Ground-state bootstrap of a loop of four Josephson junctions

Superconducting islands 1, 2 and 3 and the ground, 0, are joined by the junctions 1–0, 1–3, 2–0 (two pairs at a time) and 2–3 (area 2, flux phase π). A junction of the default area, 1, has capacitance C and Josephson energy 2, in units of e²/2C. A further capacitance 2C joins each of 1–2 and 2–3. H = 4nᵀc⁻¹n + V, where c is the capacitance matrix in units of C, nⱼ = −i ∂/∂φⱼ counts Cooper pairs, with no cut-off, and
  V = −2 cos φ₁ − 2 cos(φ₁ − φ₃) − 2 cos 2φ₂ + 4 cos(φ₂ − φ₃).
Bound the ground energy E₀ on both sides.

Bounds, including derived ones, are rounded outwards (lower ones down, upper ones up). Gaps and growth factors come from the printed numbers.

Here c = [4, −2, −1; −2, 7, −4; −1, −4, 5], so the charging energy is (76n₁² + 112n₁n₂ + 120n₁n₃ + 76n₂² + 144n₂n₃ + 96n₃²)/33. The ground state is invariant under (φ₁, φ₂, φ₃) → (−φ₁, −φ₂, −φ₃). For an angle θ, write i[H, θ] = 2κm with [θ, m] = i, and V′ = i[m, V]. The stationarity of m sin tθ is the recursion 2κt⟨m cos tθ m⟩ = ⟨V′ sin tθ⟩ − ½κt³⟨cos tθ⟩. For instance, at t = 1:
  θ = φ₁: κ = 76/33, m = (19n₁ + 14n₂ + 15n₃)/19, V′ = (38 sin φ₁ + 8 sin(φ₁ − φ₃) + 56 sin 2φ₂ + 4 sin(φ₂ − φ₃))/19
    ⟨m cos θ m⟩ = (627 − 722⟨cos φ₁⟩ + 132⟨cos φ₃⟩ − 627⟨cos 2φ₁⟩ − 132⟨cos(2φ₁ − φ₃)⟩ − 924⟨cos(φ₁ + 2φ₂)⟩ − 66⟨cos(φ₁ + φ₂ − φ₃)⟩ + 66⟨cos(φ₁ − φ₂ + φ₃)⟩ + 924⟨cos(φ₁ − 2φ₂)⟩)/2888
  θ = φ₁ − φ₃: κ = 52/33, m = (4n₁ − 4n₂ − 9n₃)/13, V′ = (8 sin φ₁ + 26 sin(φ₁ − φ₃) − 16 sin 2φ₂ − 20 sin(φ₂ − φ₃))/13
    ⟨m cos θ m⟩ = (429 + 132⟨cos φ₃⟩ − 338⟨cos(φ₁ − φ₃)⟩ − 330⟨cos(φ₁ − φ₂)⟩ − 132⟨cos(2φ₁ − φ₃)⟩ − 429⟨cos(2φ₁ − 2φ₃)⟩ + 264⟨cos(φ₁ + 2φ₂ − φ₃)⟩ + 330⟨cos(φ₁ + φ₂ − 2φ₃)⟩ − 264⟨cos(φ₁ − 2φ₂ − φ₃)⟩)/1352

For a real periodic F, H is the local energy ε = (H exp F)/exp F plus a positive form in the operators ∂ⱼ − ∂ⱼF. Take
  F = 0.4 cos φ₁ + 0.5 cos(φ₁ − φ₃) + 0.2 cos 2φ₂ − 1.2 cos(φ₂ − φ₃)
  ∂₁F = −0.4 sin φ₁ − 0.5 sin(φ₁ − φ₃)
  ∂₂F = −0.4 sin 2φ₂ + 1.2 sin(φ₂ − φ₃)
  ∂₃F = 0.5 sin(φ₁ − φ₃) − 1.2 sin(φ₂ − φ₃)
  ε = (−1941 − 1780 cos φ₁ − 160 cos φ₃ + 304 cos 2φ₁ − 2000 cos(φ₁ − φ₃) + 600 cos(φ₁ − φ₂) − 260 cos 2φ₂ + 96 cos(φ₂ + φ₃) + 4920 cos(φ₂ − φ₃) + 160 cos(2φ₁ − φ₃) + 448 cos(φ₁ + 2φ₂) + 96 cos(φ₁ + φ₂ − φ₃) − 96 cos(φ₁ − φ₂ + φ₃) − 448 cos(φ₁ − 2φ₂) + 325 cos(2φ₁ − 2φ₃) − 160 cos(φ₁ + 2φ₂ − φ₃) − 600 cos(φ₁ + φ₂ − 2φ₃) + 160 cos(φ₁ − 2φ₂ − φ₃) + 304 cos 4φ₂ − 96 cos(3φ₂ − φ₃) + 1008 cos(2φ₂ − 2φ₃))/1650
A sum of squares proves ε ≥ −6, so E₀ ≥ −6.

At level L, an operator O combines products of up to L of V's exponentials, and of up to L − 1 with one nⱼ. Every state has ⟨O†O⟩ ≥ 0, and the ground state is stationary and has ⟨O†[H, O]⟩ ≥ 0 too. The least and greatest ⟨H⟩ that they allow bound E₀, by exactly checked semidefinite duals. The gap is from the lower bound to the best trial energy, relative to the energy gained from V, −E₀ ≈ 4.77.

L | operators | lower, from ⟨O†O⟩ alone | lower | upper | gap | seconds
1 | 12 | −5.61 | −5.27 | none | 0.10 | 0.09
2 | 68 | −4.816 | −4.796 | −1.81 | 0.0046 | 14

Trial states give E₀ ≤ −2.41 (a product state) and E₀ ≤ −4.774 (all |nⱼ| ≤ 9). With constraints left out at level 2:

restriction | lower | distance from the best trial energy grows by
⟨O†[H, O]⟩ ≥ 0 only at level 1, stationarity kept | −4.810 | ×1.6
no new operator uses φ₁ − φ₃ | −4.89 | ×5.3
no new operator uses φ₂ − φ₃ | −4.871 | ×4.4

The constraints bound other means too. The last two columns are uncertified.

mean of | certified at level 2, with ⟨H⟩ ≤ the trial energy | an optimum of ⟨O†O⟩ ≥ 0 at level 1 | product state
cos φ₁ | [0.617, 0.692] | 0.70 | 0.70
cos(φ₁ − φ₃) | [0.700, 0.742] | 0.74 | 0.49
cos 2φ₂ | [0.275, 0.336] | 0.44 | 0.40
cos(φ₂ − φ₃) | [−0.850, −0.838] | −0.85 | −0.54

O = −0.7 sin(φ₁ − φ₃) − sin(φ₂ − φ₃) has zero mean, ⟨O[H, O]⟩ ≤ 0.634 and ⟨O²⟩ ≥ 0.255, so E₁ − E₀ ≤ 2.487 (diagonalization gives 1.874). The harmonic approximation min V + ½Σω, with min V ≈ −10 and ω ≈ 2.50, 3.21, 6.53, gives −3.88, which is provably too high.